Freezing one spin at a time: a lower bound for a 16-site piece of the square lattice in the Hubbard model

The sites, with one orbital each, lie on a square grid:

 1   2
 3   4   5   6
 7   8       9  10
    11  12  13  14
            15  16

The 20 nearest-neighbour bonds are 1–2, 3–4–5–6, 7–8, 9–10, 11–12–13–14, 15–16, 1–3, 2–4, 3–7, 4–8, 6–9, 8–11, 9–13, 10–14, 13–15 and 14–16. The Hamiltonian is H = −t Σ hᵢⱼ + U Σ nᵢ↑nᵢ↓, where hᵢⱼ = Σσ (c†ᵢσ cⱼσ + h.c.) hops along a bond. Here t = 1 and U = 4, so energies are in units of t.

We bound E₀, the lowest energy of this finite lattice model with 14 electrons, from below using only 16×16 matrices.

Bounds are rounded outwards (lower ones down, upper ones up), unless marked “about”. Gaps and percentages come from the printed numbers.

The one-electron levels are ±2.676, ±2.534, ±1.566, ±1.414, ±0.915, ±0.903, ±0.558 and 0 (twice), so 14 free electrons close a shell below a gap of 0.558. Minimizing the one-body part and the interaction separately gives about −21.13. From above, the best determinant found, which breaks spin symmetry with |n↑ − n↓| up to 0.75, gives −10.442 and a matrix-product state of bond dimension 200 gives E₀ ≤ −12.634, a correlation energy of 2.192.

Every multiplet has a state with seven electrons of each spin. Write H = H↑ + H↓, where H↑ has the up spins' one-body terms and half of the interaction. The down electrons don't move in H↑ (a Falicov–Kimball model), so its minimum is found by freezing them on seven sites, raising those by 2, and filling the lowest seven levels. H↓ has the same minimum. There are 11,440 patterns, in 5,720 symmetry classes, and all were bounded in interval arithmetic in 0.5 s. These are the lowest eight and the highest two. A bond is cut if just one of its ends holds a frozen electron.

frozen on | equivalent patterns | bonds cut | moving electrons there | energy ≥
{1, 6, 7, 10, 11, 14, 15} | 2 | 13 | 0.98 | −6.8909
{1, 2, 5, 11, 12, 14, 15} | 2 | 11 | 0.96 | −6.8622
{1, 2, 6, 7, 10, 11, 16} | 2 | 12 | 0.93 | −6.8592
{1, 4, 7, 10, 11, 14, 15} | 2 | 15 | 1.03 | −6.8551
{1, 2, 5, 6, 10, 11, 16} | 2 | 10 | 0.93 | −6.8541
{1, 4, 6, 10, 11, 14, 15} | 2 | 15 | 1.06 | −6.8458
{1, 4, 6, 7, 10, 14, 15} | 2 | 15 | 1.04 | −6.8457
{1, 6, 10, 11, 13, 14, 15} | 2 | 11 | 1.06 | −6.8409
{4, 5, 6, 8, 11, 12, 13} | 2 | 7 | 1.70 | −5.8071
{3, 4, 7, 8, 11, 12, 13} | 2 | 6 | 1.59 | −5.8024

With {1, 6, 7, 10, 11, 14, 15} frozen, the filled levels are −2.345, −2.022, −0.878, −0.732, −0.506, −0.345 and −0.062, and the next is 0.731. Before rounding, the filled levels add up to the table's first energy, so E₀ ≥ 2×(−6.8909) = −13.7818. That closes 86% of the distance from −21.13 to the upper bound and leaves 52% of the correlation energy.

Nothing yet makes the frozen and the moving electrons share one density, as the two spins do at Sᶻ = 0 in any multiplet. Adding Σ wᵢ(nᵢ↑ − nᵢ↓) to H↑ and subtracting it from H↓ leaves H unchanged, and keeps the halves mirror images. A moving electron now pays wᵢ and a frozen one −wᵢ. The table gives mean densities per spin and site for the pattern above, each rounded on its own, and tuned values of w, with w₁ = 0.

equivalent sites | frozen | moving | trial state | w
1, 16 | 1/2 | 0.43 | 0.44 | 0
2, 15 | 1/2 | 0.46 | 0.46 | 0
3, 14 | 1/2 | 0.47 | 0.45 | 0.02
4, 13 | 0 | 0.44 | 0.41 | 0.05
5, 12 | 0 | 0.70 | 0.43 | 0.03
6, 11 | 1 | 0.15 | 0.42 | 0.02
7, 10 | 1 | 0.13 | 0.46 | 0.01
8, 9 | 0 | 0.72 | 0.42 | 0.06

lowest patterns now | bonds cut | filled levels' sum ≥ | Σw over the pattern | energy ≥
{1, 4, 5, 7, 9, 11, 15} | 15 | −6.6212 | 0.17 | −6.7912
{2, 3, 5, 8, 11, 13, 15} | 14 | −6.6100 | 0.18 | −6.7900
{1, 6, 8, 9, 12, 14, 15} | 15 | −6.5949 | 0.19 | −6.7849
{1, 4, 8, 9, 12, 14, 15} | 17 | −6.5649 | 0.22 | −6.7849
{1, 4, 5, 7, 9, 11, 12} | 13 | −6.5844 | 0.2 | −6.7844
{2, 3, 6, 7, 10, 11, 13} | 15 | −6.6525 | 0.13 | −6.7825

So E₀ ≥ 2×(−6.7912) = −13.5824, and the gap shrinks by 17%, to 43% of the correlation energy. For other U and electron numbers N the same steps give:

U | N | a lowest pattern at w = 0 | bonds cut | E₀ ≥ | with tuned w | E₀ ≤ (determinant)
−4 | 14 | {1, 5, 8, 9, 12, 14, 15} | 17 | −39.285 | −39.211 | −36.064
0.5 | 14 | {1, 4, 6, 11, 13, 14, 15} | 15 | −19.732 | −19.711 | −19.597
2 | 14 | {1, 4, 6, 7, 11, 14, 15} | 17 | −16.431 | −16.388 | −14.993
8 | 14 | {1, 2, 5, 6, 10, 11, 16} | 10 | −11.392 | −10.827 | −6.994
16 | 14 | {1, 2, 5, 6, 10, 11, 16} | 10 | −9.829 | −9.045 | −5.531
4 | 8 | {1, 2, 7, 10} | 6 | −15.022 | −14.411 | −12.657
4 | 10 | {2, 5, 7, 10, 15} | 10 | −15.772 | −15.299 | −12.706
4 | 12 | {1, 2, 7, 10, 15, 16} | 8 | −15.191 | −14.846 | −11.921
4 | 16 | {2, 3, 5, 8, 9, 12, 14, 15} | 20 | −12.039 | −12.039 | −8.730
4 | 18 | {1, 4, 5, 8, 9, 12, 13, 14, 15} | 13 | −5.782 | −5.583 | −2.442
4 | 20 | {3, 4, 5, 6, 8, 9, 11, 12, 13, 14} | 8 | 0.809 | 1.154 | 4.079